Weighted clusters for the spin-1/2 ring-exchange model on a bond-depleted simple cubic lattice, J = (0.5, 1), K = 0.3

Spins 1/2 sit on an infinite simple cubic lattice with 1/4 of its bonds removed. Its 3D cell has four sites (A1, A2, B1, B2), and B1(−1,1,0) is B1 shifted by (−1,1,0) cells. Each cell's nine bonds form two symmetry classes:
class 1, J₁ = 0.5: A1–B1, A1–B1(−1,1,0), A1–B2, A1–B2(0,−1,−1), A2–B1, A2–B1(0,1,1), A2–B2, A2–B2(1,−1,0) (making sheets)
class 2, J₂ = 1: A1–A2(−1,0,0) (making dimers)
H = Σ J Sᵢ·Sⱼ + K Σ R counts each bond once, with K = 0.3 and ħ = 1. Each cell has a term R on the rings A1–B1(−1,1,0)–A2(−1,0,−1)–B2(0,−1,−1), A1–B1(−1,1,0)–A2(−1,1,0)–B2, A1–B1–A2(0,−1,−1)–B2(0,−1,−1) and A1–B1–A2–B2. It is the cyclic permutation of the four spins plus its inverse. Bound the ground-state energy per site, e.

Bounds are rounded outwards (lower ones down, upper ones up). Unless stated otherwise, gaps and percentages come from the printed numbers.

Let c₁, c₂ be the means of ⟨S·S⟩ over each class and r that of ⟨R⟩ over the rings. Then e = c₁ + 0.25 c₂ + 0.3 r. One bond has S·S = −3/4, 1/4 at total spin 0, 1, with levels −0.375, 0.125 in class 1; −0.75, 0.25 in class 2. R lies between −2 and 2. Term by term, e ≥ −2 × 0.375 − (1/4) × 0.75 − 0.6 = −1.5375.

Any state bounds e from above. These repeat a unit along the given cell vectors, perhaps with commuting or disjoint gates on top, so that interval arithmetic can evaluate them on the infinite lattice.
optimized unit | repeated by | e ≤
eight unentangled spins | (1,0,−1) (1,−1,0) (0,1,1) | −0.3125 + 10⁻⁶
one 16-site cluster | (1,1,0) (1,−1,0) (1,−1,−2) | −0.3888
one 16-site cluster joined by four 4-site gates | (1,1,0) (1,−1,0) (1,−1,−2) | −0.4248

For Anderson's cluster bound, spread one cell's total couplings, 4 for c₁, 1 for c₂ and 1.2 for r, over the matching terms in a cluster, to make an operator W. Averaged over its symmetry copies, ⟨W⟩ = 4e in the ground state, so e ≥ λ/4 for its lowest eigenvalue λ. The weights can be tuned, and other terms added with weights that cancel over equivalent places, since neither changes that average. These are five of 35 clusters tried with tuned weights, each the best trade-off of bound and simplicity in its size range, except IV, picked as a weaker contrast:
I, A1 with its five neighbours and two further sites: A1, A2(−1,0,0), B1(−1,1,0), B2, B2(0,−1,−1), B1, A2(−1,1,0), A2(−1,0,−1)
II, A1 with its five neighbours and four further sites: A1, A2(−1,0,0), B1, B2, B1(−1,1,0), B2(0,−1,−1), A2, A2(−1,1,0), A2(−1,0,−1), A2(0,−1,−1)
III, a class-1 bond with its seven neighbours and four further sites: A1, B1, A2(−1,0,0), A1(1,−1,0), B1(−1,1,0), A2, A2(0,−1,−1), B2, B2(0,−1,−1), A2(−1,1,0), A2(−1,0,−1), B2(1,−1,0), B2(1,−2,−1)
IV, B1 with its four neighbours and eight further sites: B1, A1, A2, A1(1,−1,0), A2(0,−1,−1), B2, B2(1,−1,0), B2(0,−1,−1), B2(1,−2,−1), A1(1,0,0), A2(−1,0,0), A2(0,−1,0), A1(1,−1,−1)
V, a class-1 square with its ten neighbours and two further sites: A1, B1, A2, B2, A1(1,0,0), A2(−1,0,0), A1(1,−1,0), A1(0,1,1), A2(−1,1,0), A2(0,−1,−1), B1(−1,2,1), B2(1,−2,−1), B1(−1,1,0), B1(0,1,1), B2(1,−1,0), B2(0,−1,−1)

The table has certified lower bounds on e, with the number of free weights in brackets. The gap is from a row's best bound to the best trial state's energy, relative to 0.4998, that state's depth below the infinite-temperature energy 0.075.
cluster | sites | bonds by class | equal weights | tuned weights | added pair terms | added four-site terms | gap | seconds
I | 8 | 8+1 | −0.8067 | −0.7662 (4) | −0.7266 (9) | −0.6661 (54) | 48% | 0.4
II | 10 | 12+1 | −0.7387 | −0.6123 (1) | none free | none free | 38% | 0.3
III | 13 | 17+1 | −0.7100 | −0.6033 (11) | −0.5965 (31) | not run | 34% | 4
IV | 13 | 12+4 | −0.6535 | −0.6340 (1) | −0.6336 (3) | −0.6228 (11) | 40% | 2
V | 16 | 20+2 | −0.6624 | −0.5889 (6) | −0.5801 (21) | not run | 31% | 39
On V, tuned weights close 31% of the gap from −0.6624 and added pair terms 3.7%. The 10 sites of II beat the 13 of IV by 0.0105.

Number the sites of V from 1 to 16. Each row's terms share its weight evenly.
for | terms | equal weight | mean in a ground state of that W | tuned weight
c₁ | 1–2, 1–4, 2–3, 3–4 | 0.8 | −0.097 | 2.039
c₁ | 1–13, 1–16, 3–14, 3–15 | 0.8 | −0.025 | 1.155
c₁ | 2–7, 2–10, 4–8, 4–9 | 0.8 | −0.264 | 0.435
c₁ | 7–12, 8–11, 9–11, 10–12 | 0.8 | −0.146 | 0.296
c₁ | 7–15, 8–14, 9–13, 10–16 | 0.8 | −0.335 | 0.075
c₂ | 1–6, 3–5 | 1 | −0.564 | 1
r | 1–2–3–4 | 6/35 | −0.456 | 0.291
r | 1–2–10–16, 1–13–9–4, 7–2–3–15, 8–14–3–4 | 24/35 | −1.120 | 0.784
r | 7–2–10–12, 8–11–9–4 | 12/35 | −1.593 | 0.125
Equal weights let r be −1.593 on 7–2–10–12 but −0.456 on the equivalent 1–2–3–4. Tuning gives these two terms the weights 0.063 and 0.29, and both means become −1.075 in a mixture of the tuned W's lowest states. For total Sᶻ = 0, 1, 2, 3, 4, W's lowest levels are −2.3555, −2.3555, −2.3555, −2.3555, −2.2904, and no other sector goes below the least of them. With these rounded weights, interval Cholesky factorization proves W ≥ −2.3556, so e ≥ −0.5889.

That optimum still tells apart operators that the lattice makes equivalent. Added terms equalize the sets (a), (b) and (c) in turn, each the best of up to four tried, using three of the 15 further free weights.
set | added terms | mean just before its turn | weight
(a) | S·S on 2–11, 4–12 | 0.045 | −0.1
(a) | S·S on 13–14, 15–16 | 0.161 | 0.1
(b) | S·S on 1–5, 3–6 | −0.012 | 0.08
(b) | S·S on 5–7, 5–8, 6–9, 6–10 | −0.127 | −0.08
(c) | S·S on 2–5, 2–6, 4–5, 4–6 | 0.015 | −0.16
(c) | S·S on 5–14, 5–15, 6–13, 6–16 | 0.073 | 0.16
The nine earlier weights are now 1.67, 1.36, 0.59, 0.29, 0.09, 1, 0.32, 0.76, 0.12. With this rounding, W ≥ −2.3343, so e ≥ −0.5836, a gain of 0.0053. With unrounded weights, the three steps bring 48%, 31% and 21% of the gain. The table's −0.5801 comes from a separate certificate, with all 21 free weights tuned to seven decimals.

The best lower bound is the table's entry for V with added pair terms, whose certificate isn't printed. So −0.5801 ≤ e ≤ −0.4248, which is 0.1123 to 0.2676 below the unentangled state's −0.3125. Diagonalizing 16 sites with periods (1,0,1) (1,0,−1) (1,−2,−1) gives an uncertified −0.5701.
uncertified mean | optimum of cluster V | best trial state | difference × coefficient in e
c₁ | −0.1804 | −0.2412 | −0.0608
c₂ | −0.3204 | −0.3808 | −0.0151
r | −1.0654 | −0.2948 | 0.2312
The last column adds up to 0.1553, which is cluster V's gap.

Retuning cluster III, without added terms, at other values of K gives these bounds, beside its uncertified means:
K | e ≥ | c₁ | c₂ | r
−0.3 | −0.6221 | −0.31 | −0.20 | 0.86
−0.1 | −0.4752 | −0.35 | −0.29 | 0.54
0.1 | −0.4390 | −0.31 | −0.42 | −0.29
0.5 | −0.8538 | −0.16 | −0.20 | −1.29
0.7 | −1.1145 | −0.16 | −0.15 | −1.32
1.1 | −1.6460 | −0.15 | −0.10 | −1.34
Used as a trial state at another K, the original ground state has energy e + (r)(K − 0.3), which can't be below that row's bound. Since e ≤ −0.4248, K = 1.1 gives r ≥ (−1.6460 + 0.4248)/0.8 ≥ −1.527 and K = 0.1 gives r ≤ (−0.4390 + 0.4248)/(−0.2) ≤ 0.071.